Be₂⁷⁺ at a bond length of 1, lowest δu state: finding a lower bound with a short, complete proof

An electron moves around two fixed nuclei on the z axis: A, of charge 4, at z = −0.5, and B, of charge 4, at z = 0.5. Its distances are a from A and b from B. E is the lowest level with angular momentum 2 about the z axis that is odd in z. In atomic units, without the constant Coulomb energy between A and B,
  H = −∇²/2 + V, with V = −4/a − 4/b.
A large variational calculation gives a computed E, which guides the searches but is not used in the proofs. The task is to prove a lower bound without a basis set, and to find an upper bound.

The configurations are |a − b| ≤ 1 ≤ a + b. Let c = (a² + b² − 1)/(2ab), the cosine of the angle between the directions to A and B. Also z = (a² − b²)/2. The lowest state is unique and has no nodes beyond those that its symmetry forces, so it is χ times a function of a and b that is symmetric in a and b, where χ = (x + iy)²z. As ∇²χ = 0, ∇²(χf) = χΔf, where Δf = ∇²f + 2∇χ·∇f/χ. Then
  |∇a|² = 1, |∇b|² = 1, ∇a·∇b = c, Δa = 1/(az) + 8/a, Δb = 8/b − 1/(bz).

The local energy of φ = χ exp(−S) is
  W = Hφ/φ = V + ΔS/2 − |∇S|²/2.
For any state ψ of this form, integration by parts gives ⟨ψ|H − W|ψ⟩ = ∫|∇ψ − ψ∇φ/φ|²/2 ≥ 0, so E ≥ inf W (Barta's inequality). Here S must be finite inside the region. It may have cusps, but no kink across a surface, which would add a delta function to W. To be checked by hand, the proof must be short, so allow at most 25 terms in the numerator of W minus a constant, as one fraction in a and b. Limits are for ε → 0⁺. Proved bounds are rounded outwards, the window comes from the printed bounds, and its percentage is rounded up.

A beam search adds simple terms to S one at a time, within that limit, with constants sized from the variational calculation. At each step it keeps up to three forms of S, judged by their gap to the computed E and the length of the numerator, and in all it tries about 12. The steps below retrace the start of the winning form, and show in hindsight that all but the last fall short of the final bound. Each new term is compared with others that are picked afterwards, from those that do clearly worse, or from the best few of those that are too long for the search.

Start with S = α(a + b), for which
  W = α/(2az) − α/(2bz) + 4(α − 1)/a + 4(α − 1)/b − α² − α²c.
A search over simple configurations finds a few that bound inf W from above.
  At a = 1 + ε, b = ε (at B), εW tends to C₁ = 3α − 4, which must not be negative.
  At a = 1/ε + 1, b = 1/ε (far away, on the axis, on the side of B), W tends to W₁ = −2α².
So inf W ≤ W₁ + 2C₁ = −2α² + 6α − 8 = −7/2 − (2α − 3)²/2. Whatever the coefficients, that is at most −3.5.

Some candidates for a term βf, with all the coefficients optimized (computed):
  f | terms in the numerator | best β | inf W
  ab | 19 | no gain (meaning under about 1% of what is left to gain)
  ln(a + b) | 15 | 0.36 | −2.11
  ln(2 + a + b) | 21 | 1.5 | −2.15
  a² + b² | 19 | no gain
  ab/(a + b) | 22 | 0.23 | −2.71
  1/(a + b) | 26 | −0.59 | −2.10
The winning form has f = ln(a + b), for which Δf = −(1 − 7a² − 14ab − 7b²)/(ab(a + b)²), so that S = α(a + b) + β ln(a + b).
The winning form has one more term, (a − b)², which raises inf W to about −2.008 (computed). But no short proof is found beyond this step, so stop here.
This step's optimum has α ≈ 0.978 and β ≈ 0.356. To leave room to round the coefficients, aim for E ≥ −2.12.

Round the coefficients to fractions one at a time, optimizing the rest again. Repeat with larger denominators, and keep the shortest proof found. With S = 29(a + b)/30 + 11 ln(a + b)/30,
  ∂S/∂a = 29/30 + 11/(30(a + b)) = (11 + 29a + 29b)/(30(a + b))
  ∂S/∂b = 29/30 + 11/(30(a + b)) = (11 + 29a + 29b)/(30(a + b))
  ΔS = 29/(30az) − 29/(30bz) + 116/(15a) + 116/(15b) + 11/(30az(a + b)) − 11/(30bz(a + b)) + 44/(15a(a + b)) + 44/(15b(a + b)) − 11(1 + c)/(15(a + b)²)
Multiply W + 2.12 by D = 1800ab(a + b)², which is positive, one part at a time:
  D(V + 2.12) = −7200a³ − 21600a²b − 21600ab² − 7200b³ + 3816a³b + 7632a²b² + 3816ab³
  DΔS/2 = −330 − 1740a − 1740b + 2310a² + 4620ab + 2310b² + 6960a³ + 20880a²b + 20880ab² + 6960b³
  D|∇S|²/2 = ab(11 + 29a + 29b)² + (11 + 29a + 29b)²(−1 + a² + b²) + ab(11 + 29a + 29b)²
    = −121 − 638a − 638b − 720a² − 1440ab − 720b² + 638a³ + 1914a²b + 1914ab² + 638b³ + 841a⁴ + 3364a³b + 5046a²b² + 3364ab³ + 841b⁴
  N = D(W + 2.12) = −209 − 1102a − 1102b + 3030a² + 6060ab + 3030b² − 878a³ − 2634a²b − 2634ab² − 878b³ − 841a⁴ + 452a³b + 2586a²b² + 452ab³ − 841b⁴
Using the symmetry, put a = 1/2 + v/2 + w/2 and b = 1/2 − v/2 + w/2, with 0 ≤ v ≤ 1 and w ≥ 0. Then
  N = 954 + 2776w − 954v² + 1074w² − 1908v²w − 426w³ − 954v²w² + 113w⁴
Rounding each coefficient down gives N ≥ Q, where
  Q = 954 + 2770w − 954v² + 1070w² − 1910v²w − 426w³ − 954v²w² + 113w⁴ = 28w²(5 − 2w)² + 30w(5 − 2v²w)² + 2(1 − v²)(477 + 955w + 177w²) + 120w³(1 − v⁴) + 110w + 16w² + 14w³ + w⁴
In the final forms, every term is a product of squares and of factors that are nonnegative in the allowed ranges, so W ≥ −2.12 everywhere, and E ≥ −2.12.

For an upper bound, try ψ = χP exp(−S), with S = α(a + b) and P a polynomial. With the parameters optimized (computed), a constant polynomial gives −1.992. Add up to three more terms, one at a time, for as long as each closes at least 5% of the gap to the computed E and leaves the working short.
For the first of them, eight candidates are tried. The best, and a few of those that do clearly worse, would give:
  a⁴ + b⁴: −1.9916
  (a − b)²: −1.9918
  a² + b²: −1.9919
Keep a² + b².
The other seven are tried for the next term, and are listed in the same way:
  (a + b)²: −1.99203
  a⁴ + b⁴: −1.99196
  (a − b)⁴: −1.99201
  a + b: −1.99193
  a³ + b³: −1.99193
Keep (a + b)².
The other six are tried for the next term, and are listed in the same way:
  (a − b)⁴: −1.992029
  a³ + b³: −1.992064
  a⁴ + b⁴: −1.992060
Keep a³ + b³.

Take S = 10(a + b)/9 and P = 541 + 78(a² + b²) − 29(a + b)² − (a³ + b³). By the variational principle E ≤ ⟨WP² + |∇P|²/2⟩/⟨P²⟩, where ⟨X⟩ is the mean of X with weight |χ|² exp(−2S). Here
  W = V + ΔS/2 − |∇S|²/2 = 5/(9az) − 5/(9bz) + 4/(9a) + 4/(9b) − 100(1 + c)/81
  P² = 292681 + 53018a² − 62756ab + 53018b² − 1082a³ − 1082b³ + 2401a⁴ − 5684a³b + 8166a²b² − 5684ab³ + 2401b⁴ − 98a⁵ + 116a⁴b − 98a³b² − 98a²b³ + 116ab⁴ − 98b⁵ + a⁶ + 2a³b³ + b⁶
  |∇P|²/2 = 4a²(1621 − 1421c) + 8ab(1621c − 1421) + 4b²(1621 − 1421c) + 6a³(29c − 49) + 6a²b(29 − 49c) + 6ab²(29 − 49c) + 6b³(29c − 49) + 9a⁴/2 + 9b⁴/2 + 9a²b²c
Put a = 0.5(λ + μ) and b = 0.5(λ − μ). The volume element times |χ|² is proportional to λ²μ²(1 − μ²)²(λ² − 1)²(λ² − μ²), with μ from −1 to 1 and λ from 1 to ∞. Every integrand is then a polynomial times exp(−kλ), and the integrals Aₙ of λⁿ exp(−kλ) obey Aₙ = A₀ + nAₙ₋₁/k.
With the exact means, ⟨P²⟩ ≈ 534980 and ⟨WP² + |∇P|²/2⟩ ≈ −1065700, which proves E ≤ −1.992.

Together, −2.12 ≤ E ≤ −1.992, a window of 0.128. The continuum for this symmetry starts at 0, so the state is bound, and the window is at most 6.5% of its binding energy.